XY triangular-lattice fragment of six spins with a mode that stretches two bonds

With Pauli matrices X, Y, Z, and no cut-off on the quanta, whose energy is the unit,
H = h + a†a + gV(a + a†), g = 0.4,
h = Z₁ + Z₂ + Z₃ + Z₄ + Z₅ + Z₆ + 0.5(X₁X₂ + Y₁Y₂ + X₁X₃ + Y₁Y₃ + X₂X₃ + Y₂Y₃ + X₃X₄ + Y₃Y₄ + X₄X₅ + Y₄Y₅ + X₄X₆ + Y₄Y₆ + X₅X₆ + Y₅Y₆),
V = X₁X₃ + Y₁Y₃ + X₄X₆ + Y₄Y₆.
Enclose the lowest energy E.

Bounds, which may include a small safety margin, are rounded outwards (lower ones down, upper ones up). Gaps come from the printed numbers.

h has the lowest level −6.000. With |A|² = A†A, dropping |a + gV|² leaves h − 0.16V² ≥ −6.683, where
V² = 4 − 2(Z₁Z₃ + Z₄Z₆) + 2(X₁X₃X₄X₆ + X₁X₃Y₄Y₆ + Y₁Y₃X₄X₆ + Y₁Y₃Y₄Y₆).
The bound ignores the commutators
C = [h, V] = −i(X₁Y₂Z₃ − Y₁X₂Z₃ − Z₁X₂Y₃ + Z₁Y₂X₃ + X₁Z₃Y₄ − Y₁Z₃X₄ − X₃Z₄Y₆ + Y₃Z₄X₆ + X₄Y₅Z₆ − Y₄X₅Z₆ − Z₄X₅Y₆ + Z₄Y₅X₆),
D = [V, C] = −2(X₁X₂ + Y₁Y₂ + X₂X₃ + Y₂Y₃ + X₄X₅ + Y₄Y₅ + X₅X₆ + Y₅Y₆) − 4(X₃X₄ + Y₃Y₄) + 4(X₁Z₃Z₄X₆ + Y₁Z₃Z₄Y₆),
C†C = 12 − 2(Z₁Z₂ − X₁X₃ − Y₁Y₃ + Z₁Z₄ + Z₂Z₃ − X₂X₄ − Y₂Y₄ − X₃X₅ − Y₃Y₅ + Z₃Z₆ + Z₄Z₅ − X₄X₆ − Y₄Y₆ + Z₅Z₆) + 2(X₁X₂X₃X₄ + X₁Y₂Y₃X₄ + Y₁X₂X₃Y₄ + Y₁Y₂Y₃Y₄ − Z₁X₂Z₄X₆ − Z₁Y₂Z₄Y₆ + X₁X₃X₄X₆ + X₁Y₃X₄Y₆ + Y₁X₃Y₄X₆ + Y₁Y₃Y₄Y₆ − X₁Z₃X₅Z₆ − Y₁Z₃Y₅Z₆ + X₃X₄X₅X₆ + X₃Y₄Y₅X₆ + Y₃X₄X₅Y₆ + Y₃Y₄Y₅Y₆) + 2(X₁Y₂Z₃X₄Y₅Z₆ − X₁Y₂Z₃Y₄X₅Z₆ − X₁Y₂Z₃Z₄X₅Y₆ + X₁Y₂Z₃Z₄Y₅X₆ − Y₁X₂Z₃X₄Y₅Z₆ + Y₁X₂Z₃Y₄X₅Z₆ + Y₁X₂Z₃Z₄X₅Y₆ − Y₁X₂Z₃Z₄Y₅X₆ − Z₁X₂Y₃X₄Y₅Z₆ + Z₁X₂Y₃Y₄X₅Z₆ + Z₁X₂Y₃Z₄X₅Y₆ − Z₁X₂Y₃Z₄Y₅X₆ + Z₁Y₂X₃X₄Y₅Z₆ − Z₁Y₂X₃Y₄X₅Z₆ − Z₁Y₂X₃Z₄X₅Y₆ + Z₁Y₂X₃Z₄Y₅X₆).

Eigenstates have ⟨[H, Va]⟩ = ⟨(C − V)a − gV²⟩ = 0. Adding cg times this and its adjoint turns the square into |a + g(1 − c)V − gcC|², and leaves h − g²[(1 + c²)V² − c(1 − c)D + c²C†C]. Its lowest level, a lower bound on E for any c, is at least −6.672 at c = 0.02, −6.668 at 0.03, −6.663 at 0.05, −6.669 at 0.1 and −6.699 at 0.15 (near the best of eleven values tried, 20 ms in all). For c = 0.05 the operator is
h − 0.1604V² + 0.0076D − 0.0004C†C.

The adiabatic bound works with the coordinate q = (a + a†)/2 instead. The zero-point energy of an oscillator of frequency κ gives a†a ≥ (1 − κ²)q² − (1 − κ)/2, and what is left can be minimized at each q. The lowest level of h + 0.8qV is concave in q, so it lies above its chords, and its slope is at most 3.2 in size. At q = −2, −1.75, …, 2 it is at least −7.902, −7.287, −6.709, −6.415, −6.145, −6.001, −6.001, −6.001, −6.001, −6.029, −6.388, −6.767, −7.301, −8.086, −8.876, −9.668, −10.461. With κ = 0.1 the worst piece is −4.124 − 3.168q + 0.99q² − 0.45, at q ≈ 1.600, so E ≥ −7.109. A finer and wider grid gives −7.108 at κ = 0.1, and a coherent state at q = 1.5625 gives E ≤ −6.631.

Ritz gives −6.065 with 1 quantum, −6.180 with 2, −6.430 with 4 and −6.6309 with 8. From below, E ≥ x if every 64×64 pivot Fₙ = h + n − x − (n + 1)g²VFₙ₊₁⁻¹V is positive, where a completed square shows Fₙ ≥ n/2 for large n. With that and Ritz at 22 quanta, E is in [−6.6363419, −6.6363418] (0.1 s). Relative to the shift from h's level (≈ 0.636) the gaps are 7.3% (square), 4.2% (commutator) and 74% (adiabatic).

uncertified means | h | V² | D | C†C
lowest level at c = 0 | −4.20 | 15.49 | 4.09 | 7.19
at c = 0.05 | −4.18 | 15.62 | 3.52 | 7.31
Ritz state, with ⟨a†a⟩ ≈ 2.5 | −4.13 | 15.80 | 2.46 | 7.85

As g varies, with the lower bounds on the left:
g | square | commutator (c) | adiabatic (κ) | E | coherent state
0.1 | −6.000 | −6.000 (0) | −6.026 (0.95) | [−6.000, −5.999] | −5.999
0.2 | −6.000 | −6.000 (0) | −6.126 (0.75) | [−6.000, −5.999] | −5.999
0.3 | −6.063 | −6.019 (0.15) | −6.310 (0.45) | [−6.001, −5.999] | −5.999
0.4 | −6.683 | −6.663 (0.05) | −7.108 (0.1) | [−6.637, −6.636] | −6.631
0.6 | −9.828 | −9.815 (0.03) | −10.287 (0.05) | [−9.799, −9.798] | −9.797
0.8 | −14.282 | −14.273 (0.02) | −14.763 (0) | [−14.263, −14.262] | −14.259